Two-electron density-matrix bounds for methyl vinyl ketone (C₄H₆O), (8e, 8o)

The model geometry is Cs, with these bond lengths in Å: C1–C2 1.33; C2–C3 1.48; C3–C4 1.51; C3–O 1.21; C1–H1 1.08; C1–H2 1.08; C2–H3 1.08; C4–H4 1.09; C4–H5, C4–H6 1.09. Angles: C3–C2–C1 121°, C4–C3–C2 114°, O–C3–C2 123°, H3–C2–C1 122°, H1–C1–C2 120°, H2–C1–C2 123°, H4–C4–C3 110°, H5–C4–C3 110°. Dihedrals: H5–C4–C3–C2 59°, C4–C3–C2–C1 180°, O–C3–C2–C1 0°, C3–C2–C1–H1 0°, H2–C1–C2–C3 180°, H4–C4–C3–C2 180°, H3–C2–C1–H1 180°. H is the Coulomb Hamiltonian of 8 electrons in the 8 natural orbitals of a ¹A′ CASSCF/def2-SVP solution, with 15 inner orbitals (14 a′, 1 a″) kept full. This finite model is defined by its integrals in double precision, and its lower bounds say nothing about the continuum.

Orbitals (Cs labels; main atomic weights):
1 (a′): σ(C2–H3); H3 1s 37%, C2 2p 34%
2 (a′): σ(C3–O); O 2p 54%, C3 2p 21%
3 (a″): π(C3–O); O 2p 52%, C3 2p 35%
4 (a″): π(C1–C2); C1 2p 43%, C2 2p 42%
5 (a″): π*(C1–C2); C1 2p 47%, C2 2p 30%
6 (a″): π*(C2–C3, C3–O); C3 2p 48%, O 2p 22%
7 (a′): σ*(C3–O); C3 2p 22%, C3 2s 20%, O 2p 19%
8 (a′): σ*(C2–H3); H3 1s 41%, C2 2p 22%, C2 2s 14%

The determinant Φ with occupations |22220000⟩ lies at −229.6301 hartree. E is H's lowest singlet eigenvalue, in millihartree (mEh) from there, and −E will be called the correlation energy. How closely does each positivity condition bound E, and what does it forbid?

Energy bounds are rounded outwards (lower ones down, upper ones up). The gaps and percentages that follow come from the printed numbers, and are rounded down where marked ≥.

⟨H⟩ is linear in the one- and two-electron density matrices (the moments), so its minimum under conditions that every state obeys is a lower bound, here certified in interval arithmetic. The minimizing moments are called the optimum. With annihilators a, occupations n = a†a and their total N, ⟨B†B⟩ ≥ 0 for any linear combination B of monomials aa (D), a†a† (Q) or a†a (G). For aaa (T1) or a†aa (T2), the three-electron terms cancel in ⟨B†B + BB†⟩ ≥ 0. The moments are spin-invariant, and obey the sum rules ⟨X(N − 8)⟩ = ⟨XS_z⟩ = 0 for X = 1 or a†a. So the 8 electrons form 10 singlet and 18 triplet pairs, as do the 8 holes. The 580 distinct moments fill blocks of these sizes.
operators | A′ | A″
D, Q, spin 0 | 20 | 16
D, Q, spin 1 | 12 | 16
G, spin 0 | 32 | 32
G, spin 1 | 32 | 32
T1, spin 1/2 | 84 | 84
T1, spin 3/2 | 28 | 28
T2, spin 1/2 | 256 | 256
T2, spin 3/2 | 112 | 112

H couples Φ by V = 103 mEh to a function with occupations |22202000⟩ that lies Δ = 575 above it, so those two alone reach about Δ/2 − √(V² + Δ²/4) = −18. Full CI (900 ¹A′ functions) gives a state Ψ with the leading weights |22220000⟩ 0.910, |22202000⟩ 0.030, |22111100⟩ 0.0097, |22020200⟩ 0.0078, |22021100⟩ 0.0050, |21120110⟩ 0.0046 and occupations 1.982, 1.980, 1.943, 1.910, 0.095, 0.053, 0.020, 0.018. Ψ proves E ≤ −118.4095 and is numerically exact, so a lower bound's gap to that is its own slack. Among cheaper upper bounds, CISD (81 functions) gives −111.2, CISDT (289 functions) gives −111.6 and CISDTQ (611 functions) gives −118.251.

In the ladder, Pauli caps each spin orbital at one electron. An eigenvalue is the least value of a condition's mean square over B with coefficients of norm 1, and the last column has those below −10⁻⁵ of the next two conditions, at each optimum.
conditions | E ≥ | gap | gap over −E | seconds | eigenvalues
D | −6532 | 6413.5905 | 5416% | 0.3 | Q −3.0, G −12
D+Pauli | −4712 | 4593.5905 | 3879% | 0.3 | Q −1.0, G −6.0
DQ | −1141 | 1022.5905 | 864% | 0.3 | G −3.0, T1 −0.50
DG | −127.61 | 9.2005 | 7.8% | 0.5 | Q −0.019, T1 −0.019
DQG | −125.00 | 6.5905 | 5.6% | 0.7 | T1 −0.0068, T2 −0.012
DQG+T1 | −120.097 | 1.6875 | 1.4% | 1.5 | T2 −0.0044
DQG+T2 | −118.5897 | 0.1802 | 0.15% | 8.6 | –
DQG+T1+T2 | −118.5890 | 0.1795 | 0.15% | 9.4 | –

D alone lets orbital 1 [σ(C2–H3)] hold 3.93 electrons, and Pauli closes 28% of the D gap.

The D+Pauli optimum violates Q, for example on orbitals 1 [σ(C2–H3)] and 2 [σ(C3–O)]. Take B₁ = a†₂↑a†₂↓ and B₂ = a†₁↑a†₁↓.
rounded mean of | Ψ | D+Pauli
B₁†B₁ = (1−n₂↑)(1−n₂↓) = 1 − n₂↑ − n₂↓ + n₂↑n₂↓ | 0.004 | 0.247
B₂†B₂ = (1−n₁↑)(1−n₁↓) = 1 − n₁↑ − n₁↓ + n₁↑n₁↓ | 0.006 | 0.170
B₁†B₂ = a₂↓a₂↑a†₁↑a†₁↓ = a†₁↑a†₁↓a₂↓a₂↑ | 0.002 | −1.143
In the last column the cross term's size exceeds the Cauchy–Schwarz limit √(0.247×0.170) = 0.205. For B = B₁ + B₂, ⟨B†B⟩ = 0.247 + 0.170 − 2×1.143 = −1.869, against 0.014 in Ψ. In all, Q closes 78% of the D+Pauli gap. Imposing this 2×2 block alone gives E ≥ −4206, or 14% of the gain from Q. All of Q on these 2 orbitals gives E ≥ −3696, or 28% of that gain.

The DQ optimum violates G, for example on orbitals 7 [σ*(C3–O)] and 8 [σ*(C2–H3)]. For B = a†₇↑a₈↑, B†B = (1−n₇↑)n₈↑ = n₈↑ − n₇↑n₈↑ has the mean 0.009 in Ψ, but −0.969 in that optimum. In all, G closes 99.4% of the DQ gap. Imposing this inequality alone gives E ≥ −1139, or 0.2% of the gain from G. All of G on these 2 orbitals gives E ≥ −1138, or 0.3% of that gain.

The DG optimum violates Q, for example on orbitals 3 [π(C3–O)], 4 [π(C1–C2)], 5 [π*(C1–C2)] and 6 [π*(C2–C3, C3–O)]. Take B₁ = a†₆↑a†₆↓, B₂ = a†₅↑a†₅↓, B₃ = a†₄↑a†₄↓ and B₄ = a†₃↑a†₃↓.
rounded mean of | Ψ | DG
B₁†B₁ = (1−n₆↑)(1−n₆↓) = 1 − n₆↑ − n₆↓ + n₆↑n₆↓ | 0.9601 | 0.9610
B₂†B₂ = (1−n₅↑)(1−n₅↓) = 1 − n₅↑ − n₅↓ + n₅↑n₅↓ | 0.9413 | 0.9408
B₃†B₃ = (1−n₄↑)(1−n₄↓) = 1 − n₄↑ − n₄↓ + n₄↑n₄↓ | 0.0367 | 0.0424
B₄†B₄ = (1−n₃↑)(1−n₃↓) = 1 − n₃↑ − n₃↓ + n₃↑n₃↓ | 0.0171 | 0.0229
B₁†B₂ = a₆↓a₆↑a†₅↑a†₅↓ = a†₅↑a†₅↓a₆↓a₆↑ | 0.0105 | 0.0164
B₁†B₃ = a₆↓a₆↑a†₄↑a†₄↓ = a†₄↑a†₄↓a₆↓a₆↑ | −0.0425 | −0.0605
B₁†B₄ = a₆↓a₆↑a†₃↑a†₃↓ = a†₃↑a†₃↓a₆↓a₆↑ | −0.0909 | −0.1098
B₂†B₃ = a₅↓a₅↑a†₄↑a†₄↓ = a†₄↑a†₄↓a₅↓a₅↑ | −0.1705 | −0.1898
B₂†B₄ = a₅↓a₅↑a†₃↑a†₃↓ = a†₃↑a†₃↓a₅↓a₅↑ | −0.0520 | −0.0492
B₃†B₄ = a₄↓a₄↑a†₃↑a†₃↓ = a†₃↑a†₃↓a₄↓a₄↑ | 0.0087 | 0.0067
For B = B₁ + 2B₂ + 7B₃ + 5B₄, the last column gives ⟨B†B⟩ = 0.9610 + 4×0.9408 + 49×0.0424 + 25×0.0229 + 4×0.0164 − 14×0.0605 − 10×0.1098 − 28×0.1898 − 20×0.0492 + 70×0.0067 = −0.3345, against 0.2841 in Ψ. In all, Q closes 28% of the DG gap. Imposing this 4×4 block alone gives E ≥ −127.59, or 0.8% of the gain from Q. All of Q on these 4 orbitals gives E ≥ −127.48, or 5.0% of that gain.

The DQG optimum violates T1, for example on orbitals 3 [π(C3–O)], 4 [π(C1–C2)], 5 [π*(C1–C2)] and 6 [π*(C2–C3, C3–O)]. Take B₁ = a₆↑a₅↑a₃↑ and B₂ = a₆↑a₅↑a₄↑ (braces are anticommutators).
rounded mean of | Ψ | DQG
{B₁†, B₁} = n₃↑n₅↑n₆↑ + (1−n₃↑)(1−n₅↑)(1−n₆↑) = 1 − n₃↑ − n₅↑ − n₆↑ + n₃↑n₅↑ + n₃↑n₆↑ + n₅↑n₆↑ | 0.0006 | 0.0008
{B₂†, B₂} = n₄↑n₅↑n₆↑ + (1−n₄↑)(1−n₅↑)(1−n₆↑) | 0.0004 | −0.0004
{B₁†, B₂} = [n₅↑n₆↑ − (1−n₅↑)(1−n₆↑)]a†₃↑a₄↑ = −(1 − n₅↑ − n₆↑)a†₃↑a₄↑ | −0.0001 | −0.0018
The last column's −0.0004 for B₂ is already impossible, and the cross term makes it worse. For B = B₁ + B₂, ⟨B†B + BB†⟩ = 0.0008 − 0.0004 − 2×0.0018 = −0.0032, against 0.0008 in Ψ. In all, T1 closes 74% of the DQG gap. Imposing this 2×2 block alone gives E ≥ −124.95, or 1.0% of the gain from T1. All of T1 on these 4 orbitals gives E ≥ −124.23, or 16% of that gain.

The DQG optimum violates T2, for example on orbitals 3 [π(C3–O)], 4 [π(C1–C2)] and 6 [π*(C2–C3, C3–O)]. Take B₁ = a†₃↓a₆↑a₄↑, B₂ = a†₄↓a₆↑a₃↑ and B₃ = a†₄↓a₆↑a₄↑.
rounded mean of | Ψ | DQG
{B₁†, B₁} = (1−n₃↓)n₄↑n₆↑ + n₃↓(1−n₄↑)(1−n₆↑) = n₃↓ − n₃↓n₄↑ − n₃↓n₆↑ + n₄↑n₆↑ | 0.0435 | 0.0444
{B₂†, B₂} = n₃↑(1−n₄↓)n₆↑ + (1−n₃↑)n₄↓(1−n₆↑) | 0.0108 | 0.0084
{B₃†, B₃} = n₄↑(1−n₄↓)n₆↑ + (1−n₄↑)n₄↓(1−n₆↑) | 0.0060 | 0.0024
{B₁†, B₂} = −[n₆↑ + (1−n₆↑)]a†₄↑a†₄↓a₃↓a₃↑ = −a†₄↑a†₄↓a₃↓a₃↑ | −0.0087 | −0.0113
{B₁†, B₃} = −[n₄↑n₆↑ − (1−n₄↑)(1−n₆↑)]a†₄↓a₃↓ = (1 − n₄↑ − n₆↑)a†₄↓a₃↓ | −0.0112 | −0.0062
{B₂†, B₃} = [(1−n₄↓)n₆↑ − n₄↓(1−n₆↑)]a†₃↑a₄↑ = −(n₄↓ − n₆↑)a†₃↑a₄↑ | −0.0014 | −0.0033
For B = B₁ + 2B₂ + 3B₃, the last column gives ⟨B†B + BB†⟩ = 0.0444 + 4×0.0084 + 9×0.0024 − 4×0.0113 − 6×0.0062 − 12×0.0033 = −0.0224, against 0.0219 in Ψ. In all, T2 closes 97% of the DQG gap. Imposing this 3×3 block alone gives E ≥ −124.96, or 0.6% of the gain from T2. All of T2 on these 3 orbitals gives E ≥ −124.92, or 1.2% of that gain.

T2 closes 89% of the DQG+T1 gap. Its eigenvalue −0.0044 at that optimum belongs to B = 0.38 n₆↑a₃↑ + 0.28 n₆↓a₃↑ − 0.26 n₃↓a₃↑ + 0.23 a†₇↑a₆↑a₂↑ + 0.23 a†₅↑a₆↑a₃↑ + …

The optima's moments, here and above, are uncertified. In this selection, n with no arrow counts both spins, and S is an orbital's spin.
rounded mean of | Ψ | DQG+T1+T2 | DQG+T1 | DQG | DQ
n₁ | 1.982 | 1.982 | 1.981 | 1.980 | 1.000
n₂ | 1.980 | 1.980 | 1.978 | 1.978 | 1.000
n₃ | 1.943 | 1.943 | 1.942 | 1.940 | 1.000
n₄ | 1.910 | 1.910 | 1.908 | 1.901 | 1.000
n₅ | 0.095 | 0.095 | 0.097 | 0.103 | 1.000
n₆ | 0.053 | 0.052 | 0.053 | 0.057 | 1.000
n₇ | 0.020 | 0.021 | 0.022 | 0.022 | 1.000
n₈ | 0.018 | 0.018 | 0.018 | 0.020 | 1.000
a†₅↑a†₅↓a₄↓a₄↑ | −0.171 | −0.171 | −0.171 | −0.187 | −0.018
a†₆↑a†₆↓a₃↓a₃↑ | −0.091 | −0.091 | −0.091 | −0.105 | 0.012
a†₈↑a†₈↓a₁↓a₁↑ | −0.060 | −0.060 | −0.060 | −0.061 | 0.682
S₅·S₆ | −0.013 | −0.013 | −0.013 | −0.010 | −0.102
S₃·S₄ | −0.009 | −0.009 | −0.009 | −0.006 | 0.019

So −118.5890 ≤ E ≤ −118.4095. CISD provably holds at least 111.2/125.00 ≥ 88.9% of the correlation energy by DQG, and 111.2/118.5890 ≥ 93.7% by DQG+T1+T2.